Young-diagram inequalities for the SU(4) comb

For each n ∈ ℤ, the sites aₙ and bₙ have four states (colours), P swaps two sites, and

H = Σₙ [P(aₙ, aₙ₊₁) + 2 P(aₙ, bₙ)].

Bound the ground-state energy per cell, e, in exact rationals.

Bounds and percentage ranges are rounded outwards (lower ends down, upper ends up), but values after ≈ are rounded to the nearest. The gap and percentages come from the printed bounds.

Averaged over n, let x = ⟨P(aₙ, aₙ₊₁)⟩ and y = ⟨P(aₙ, bₙ)⟩, so that e = x + 2y. A block here is two groups of sites, with one coupling inside each and one between them. The sum P(A) of all swaps in a group equals Σ(column − row) over the boxes of its Young diagram, which has at most four rows and is written by row lengths. The swaps across are P(A; B) = P(A ∪ B) − P(A) − P(B), and α⊗β → γ gives the diagrams of A, B and A ∪ B. A block's lowest level, averaged over its images under the lattice's symmetries, is a linear inequality on the means, and a linear program combines these.

Single bonds give x ≥ −1 and y ≥ −1, so e ≥ −1 − 2 = −3. Such blocks of three, four, five or six gain nothing in x and y alone.

Bring in the uncoupled p = ⟨P(aₙ, bₙ₊₁) + P(bₙ, aₙ₊₁)⟩/2, which must cancel in the end:
- 2P(b₁, a₂; a₁) − P(b₁, a₂) is least for [11]⊗[1] → [111], at 2(−3 + 1) − (−1) = −3, tied with [2]⊗[1] → [21], so 2x + 2y − p ≥ −3.
- P(a₁, b₁, b₂, a₃, b₃; a₂) is least for [221]⊗[1] → [2211], at −5 + 2 = −3, tied with [311]⊗[1] → [3111], so 2x + y + 2p ≥ −3.
Then e = (1/3)(2x + 2y − p) + (1/6)(2x + y + 2p) + (7/6)y ≥ −1 − 1/2 − 7/6 = −8/3 ≈ −2.6667. An optimal point is x = −2/3, y = −1, p = −1/3.

Bring in the uncoupled q = ⟨P(aₙ, aₙ₊₂)⟩, which must cancel in the end:
- P(a₁, b₂, b₃, a₄; a₂, a₃) is least for [211]⊗[2] → [2211], at −5 + 2 − 1 = −4, tied with [22]⊗[11] → [2211], [22]⊗[2] → [222] and [31]⊗[11] → [3111], so x + y + p + q ≥ −2.
- 3P(a₁, b₂, a₃; a₂) − P(a₁, b₂, a₃) is least for [111]⊗[1] → [1111], at 3(−6 + 3) − (−3) = −6, tied with [21]⊗[1] → [211] and [3]⊗[1] → [31], so 6x + 3y − 2p − q ≥ −6.
Then e = (1/16)(2x + y + 2p) + (1/8)(x + y + p + q) + (1/8)(6x + 3y − 2p − q) + (23/16)y ≥ −3/16 − 1/4 − 3/4 − 23/16 = −21/8 = −2.625. An optimal point is x = −5/8, y = −1, p = −3/8, q = 0.

All two-group blocks of up to six among seven consecutive sites (ordered a₁, b₁, a₂, …), with 10 unknowns, stay at −21/8. The uncoupled p and q were picked with hindsight, by trying subsets of the means in this program's certificate.

From above, take products of antisymmetrized blocks. A swap is −1 inside one, and between blocks its mean is the chance of equal colours. Periods of 1, 2, 3 and 4 cells were searched.
- Single sites, repeated every two cells: give colour 1 to a₁, b₂ and colour 2 to b₁, a₂. Then x = 0 and y = 0, so e ≤ 0.
- Pairs, repeated every two cells: antisymmetrize a₁b₁ in colours {1, 2} and a₂b₂ in colours {3, 4}. Then x = 0 and y = −1, so e ≤ −2.
- Up to four sites, repeated every two cells: antisymmetrize a₁b₁a₂b₂ in a singlet. Then x = (−1 + 1/4)/2 = −3/8 and y = −1, so e ≤ −19/8 = −2.375.

Numerically, weighted clusters of 8 sites certify e ≥ −2.546 (1 s), and a matrix-product state of bond dimension 32 certifies e ≤ −2.454 (3 s). The gap between the rational bounds −21/8 and −19/8 is 0.250, about 7.8% of the best upper bound's depth below the infinite-temperature energy of 0.75. By the numerical bounds, the rational lower bound's own error is 31 to 69% of that gap.

The matrix-product state has x = −0.490, y = −0.982, p = −0.374 and q = 0.343 (uncertified).